Four electrons on a ring with two barriers

Four electrons (ħ = m = 1) move in the continuum on a ring of circumference 8, with −4 ≤ x ≤ 4, in the potential v(x) = 2χ[−1.25, −0.75] + 0.2χ[0.75, 1.25], where χ is 1 on its interval and 0 elsewhere. They have the softened Coulomb repulsion w(r) = 0.5/√(r² + 0.25) along the chord r = (8/π)|sin(πΔx/8)|. E is the lowest singlet without flux. What does a flux Φ of half a quantum do?

Bounds, including those on w and one-electron levels, are rounded outwards (lower ones down, upper ones up). Gaps come from the printed numbers.

The lowest one-electron levels are:
Φ | orbital | free wavenumber | energy to first order in v | certified at least
0 | 1 | 0 | 0 + 0.137 | 0.064
0 | 2, 3 | ±(1/4)π | 0.308 + 0.138 ± 0.110 | 0.335, 0.506
0 | 4, 5 | ±(1/2)π | 1.234 + 0.137 ± 0.124 | 1.246, 1.491
½ | 1, 2 | ±(1/8)π | 0.077 + 0.137 ± 0.125 | 0.088, 0.237
½ | 3, 4 | ±(3/8)π | 0.694 + 0.137 ± 0.118 | 0.713, 0.921
Dropping w gives E ≥ 2 × 0.064 + 2 × 0.335 = 0.798, and w ≥ w(8/π) ≥ 0.192 for each of six pairs raises that to 1.950.

A preliminary trial state gives E ≤ 2.79. Bazley's inequality w ≥ P[P(w + c)⁻¹P]⁻¹P − c holds for any projection P and shift c > 0. If P keeps the orbital products with energy under the cutoff 2.79 + 6c, all others stay at or above 2.79, and a finite matrix gives the bound. Projected singly, the pairs in the orbitals (1,1,2,2), even or odd under exchange, would trade means for harmonic means:
pair | number | ⟨w⟩ | 1/⟨1/(w + 0.15)⟩ − 0.15
(1,1) even | 1 | 0.415 | 0.338
(1,2) odd | 3 | 0.376 − 0.135 ≈ 0.241 | 0.230
(1,2) even | 1 | 0.376 + 0.135 ≈ 0.511 | 0.426
(2,2) even | 1 | 0.409 | 0.320
First order is about 0.798 + 0.415 + 3 × 0.241 + 0.511 + 0.409 ≈ 2.856. The cutoff 3.69 keeps 45 singlets and gives 2.745. The best trial state's main configurations in the first eight orbitals have these uncertified weights.
orbitals | energy | in that matrix's lowest state | in the best trial state
(1,1,2,2) | 2 × 0.064 + 2 × 0.335 = 0.798 | 0.9304 | 0.9200
(1,1,3,3) | 2 × 0.064 + 2 × 0.506 = 1.140 | 0.0178 | 0.0219
(1,2,2,3) | 0.064 + 2 × 0.335 + 0.506 = 1.240 | 0.0217 | 0.0218
(1,2,3,4) | 0.064 + 0.335 + 0.506 + 1.246 = 2.151 | 0.0084 | 0.0107
(2,2,3,3) | 2 × 0.335 + 2 × 0.506 = 1.682 | 0.0082 | 0.0083
(1,1,2,4) | 2 × 0.064 + 0.335 + 1.246 = 1.709 | 0.0051 | 0.0058
(1,1,2,3) | 2 × 0.064 + 0.335 + 0.506 = 0.969 | 0.0035 | 0.0037
all others | – | 0.0049 | 0.0078

Rayleigh–Ritz gives upper bounds, and gaps are relative to w's effect, 1.98.
c | cutoff | states | lower | upper | gap | time
0.15 | 3.69 | 45 | 2.745 | 2.786 | 2.1% | 50 ms
0.5 | 5.79 | 112 | 2.768 | 2.782 | 0.71% | 80 ms
1 | 8.79 | 293 | 2.7766 | 2.7800 | 0.17% | 0.14 s
2 | 14.79 | 886 | 2.77887 | 2.77965 | 0.039% | 0.60 s
So 2.77887 ≤ E ≤ 2.77965. The trial state has ⟨Σw⟩ ≈ 1.91 and largest natural occupations 1.962, 1.934, 0.081, 0.019.

The same method encloses the other states.
state | bound without w | main orbitals and weight | lower | upper | minus E
lowest triplet at Φ = 0 | 0.969 | (1,1,2,3), 97% | 2.85389 | 2.85457 | [0.07424, 0.07570]
lowest quintet at Φ = 0 | 2.151 | (1,2,3,4), over 99% | 3.79607 | 3.79625 | [1.01642, 1.01738]
lowest singlet at Φ = ½ | 0.650 | (1,1,2,2), 96% | 2.60241 | 2.60316 | [−0.17724, −0.17571]
lowest triplet at Φ = ½ | 1.126 | (1,1,2,3), 96% | 3.01416 | 3.01485 | [0.23451, 0.23598]
lowest quintet at Φ = ½ | 1.959 | (1,2,3,4), over 99% | 3.60913 | 3.60934 | [0.82948, 0.83047]
The flux lowers the ground state by between 0.17571 and 0.17724. The ground state is a singlet at both fluxes.

Other repulsions give:
w | ground state at Φ = 0 | at Φ = ½ | shift
0.05/√(r² + 0.25) | singlet [1.00586, 1.00591] | singlet [0.85187, 0.85195] | [−0.15404, −0.15391]
0.125/√(r² + 0.25) | singlet [1.30953, 1.30967] | singlet [1.15027, 1.15042] | [−0.15940, −0.15911]
0.25/√(r² + 0.25) | singlet [1.80739, 1.80808] | singlet [1.64084, 1.64156] | [−0.16724, −0.16583]
0.75/√(r² + 0.25) | singlet [3.7216, 3.7240] | singlet [3.5398, 3.5421] | [−0.1842, −0.1795]